A ground-state bootstrap for the XYZ chain in a field

Each site n ∈ ℤ has a spin ½, with Pauli matrices Xₙ, Yₙ, Zₙ, and

H = Σₙ [XₙXₙ₊₁ + 0.5 YₙYₙ₊₁ + 1.5 ZₙZₙ₊₁ − 2 Zₙ].

Without a trial state, bound ⟨XₙXₙ₊₁⟩ and the energy per site, e, in every translation-invariant ground state.

Bounds are rounded outwards (lower ones down, upper ones up). Widths and percentages come from the printed bounds.

A ground state is stationary and no local operator A can lower its energy, so ⟨[H, A]⟩ = 0 and ⟨A†[H, A]⟩ ≥ 0. Here

[H, Xₙ] = 2i(−2Yₙ − 0.5Yₙ₋₁Zₙ + 1.5Zₙ₋₁Yₙ + 1.5YₙZₙ₊₁ − 0.5ZₙYₙ₊₁),
[H, Yₙ] = 2i(2Xₙ + Xₙ₋₁Zₙ − 1.5Zₙ₋₁Xₙ − 1.5XₙZₙ₊₁ + ZₙXₙ₊₁),
[H, Zₙ] = 2i(−Xₙ₋₁Yₙ + 0.5Yₙ₋₁Xₙ + 0.5XₙYₙ₊₁ − YₙXₙ₊₁).

A semidefinite program over locally translation-invariant density matrices on three spins gives only ⟨XₙXₙ₊₁⟩ ≥ −1. Each line adds one equation, or the real part of one inequality, rescaled and with its strings translated to the origin. It was picked for its gain and brevity, from up to 12 violated ones tried at that step. Its value at the previous optimum and the program's new bound follow. Any last steps that gained almost nothing are left out.
- A = 2X₁ + iY₁ + iZ₁Y₂: ⟨51Z₁ − 14Y₁Y₂ − 36Z₁Z₂ − 4Y₁Y₃ + 3X₁X₂Z₃ − 2X₁Z₂X₃ + Y₁Z₂Y₃ + 3Z₁Y₂Y₃⟩ ≥ 20 (was 0.00), and now ⟨XₙXₙ₊₁⟩ ≥ −0.934.
- A = Y₁X₂: ⟨Z₁ + 4X₁X₂ − 4Y₁Y₂ + 2X₁Z₂X₃ + 3Y₁Y₂Z₃ − Y₁Z₂Y₃ − 3Z₁X₂X₃⟩ = 0 (was −3.02), and now ⟨XₙXₙ₊₁⟩ ≥ −0.898.
- A = 2X₁ + iY₁ − iY₁Z₂: ⟨35Z₁ − 2X₁X₂ − 5Y₁Y₂ − 22Z₁Z₂ − 6Z₁Z₃ + 2X₁X₂Z₃ + 3Z₁Z₂Z₃⟩ ≥ 14 (was 12.77), and now ⟨XₙXₙ₊₁⟩ ≥ −0.882.

Starting afresh from ⟨XₙXₙ₊₁⟩ ≤ 1:
- A = Z₁ + iY₁X₂: ⟨2Z₁ − 2X₁X₂ − Y₁Y₂ − Z₁Z₂ − X₁X₃⟩ ≥ 1 (was −3.00), and now ⟨XₙXₙ₊₁⟩ ≤ 0.334.
- A = Y₁ − Y₂ + 2Y₁Z₂: ⟨3Z₁ − 11X₁X₂ − 12Z₁Z₂ − 4X₁X₂Z₃ + 2X₁Z₂X₃ − 3Y₁Y₂Z₃ − Y₁Z₂Y₃ − 3Z₁X₂X₃ − 6Z₁Z₂Z₃⟩ ≥ 0 (was −21.00), and now ⟨XₙXₙ₊₁⟩ ≤ 0.222.
- A = Z₁ + Y₁Y₂ + 2Z₁Z₂: ⟨7Z₁ − 20X₁X₂ − 14Y₁Y₂ − 6Z₁Z₂ + 16X₁X₃ − 11X₁X₂Z₃ + 2X₁Z₂X₃ − 4Y₁Y₂Z₃ + Y₁Z₂Y₃ + 3Z₁Y₂Y₃⟩ ≥ 0 (was −13.92), and now ⟨XₙXₙ₊₁⟩ ≤ 0.182.
- A = Y₁ − Y₂ − iZ₁X₂: ⟨10Z₁ − 9X₁X₂ + 4Y₁Y₂ − 11Z₁Z₂ − 2X₁X₃ − 3Z₁Z₃⟩ ≥ 5 (was −0.66), and now ⟨XₙXₙ₊₁⟩ ≤ 0.126.

Starting afresh from e ≤ 3.523:
- A = X₁Y₂ + Y₁X₂ + 2iY₁Y₂: ⟨44Z₁ − 11X₁X₂ − 34Z₁Z₂ − 6Z₁Z₃ + 4X₁X₂Z₃ + 4Z₁X₂X₃ + 12Z₁Z₂Z₃⟩ ≥ 16 (was −97.04), and now e ≤ −0.164.
- A = 2Z₂ − iY₁X₂ + Z₁Z₂: ⟨9Z₁ − 20X₁X₂ − 16Y₁Y₂ + 2Z₁Z₂ − 4Y₁Y₃ − 3X₁X₂Z₃ − 2X₁Z₂X₃ + Y₁Z₂Y₃ − 8Z₁X₂X₃ − Z₁Y₂Y₃⟩ ≥ 4 (was −29.59), and now e ≤ −0.247.
- A = X₁ + iY₁: ⟨10Z₁ − 2X₁X₂ − Y₁Y₂ − 6Z₁Z₂⟩ ≥ 4 (was −0.49), and now e ≤ −0.499.

The state may be averaged over complex conjugation and over the Pauli strings that commute with H, which settles many equations. With the remaining ones that fit the window (for single strings A within it), and the inequalities of all A on k adjacent spins, the bounds are as follows. Widths are those of e, relative to the estimate |e| ≈ 1.98727 from the trial state below.

spins | k | equations | ⟨XₙXₙ₊₁⟩ | e | width / |e| | time
3 | 2 | 2 | −0.817 to −0.138 | −2.226 to −1.318 | 46% | 0.06 s
4 | 3 | 10 | −0.655 to −0.343 | −2.095 to −1.705 | 20% | 0.2 s
5 | 3 | 44 | −0.639 to −0.396 | −2.093 to −1.762 | 17% | 0.5 s
6 | 3 | 184 | −0.623 to −0.413 | −2.040 to −1.770 | 14% | 7 s

A matrix-product state of bond dimension 32 has ⟨XₙXₙ₊₁⟩ = −0.5703 and proves e ≤ −1.98727. On six spins:

conditions | ⟨XₙXₙ₊₁⟩
equations only | −0.675 to 0.493
equations, k = 1 | −0.675 to 0.122
equations, k = 2 | −0.662 to −0.237
equations, k = 3 | −0.623 to −0.413
e ≤ −1.98727 only | −0.730 to −0.456
equations, k = 3, e ≤ −1.98727 | −0.619 to −0.535

The interval from commutators, of width 0.210, is 1.3 times narrower than the one from the trial energy, of width 0.274. On six spins positivity alone gives e ≥ −2.040, and commutators add nothing to these digits. Without a trial state, the best bounds are −0.623 ≤ ⟨XₙXₙ₊₁⟩ ≤ −0.413 and −2.040 ≤ e ≤ −1.770. They come from the first table's row for six spins. The programs' certificates are not printed.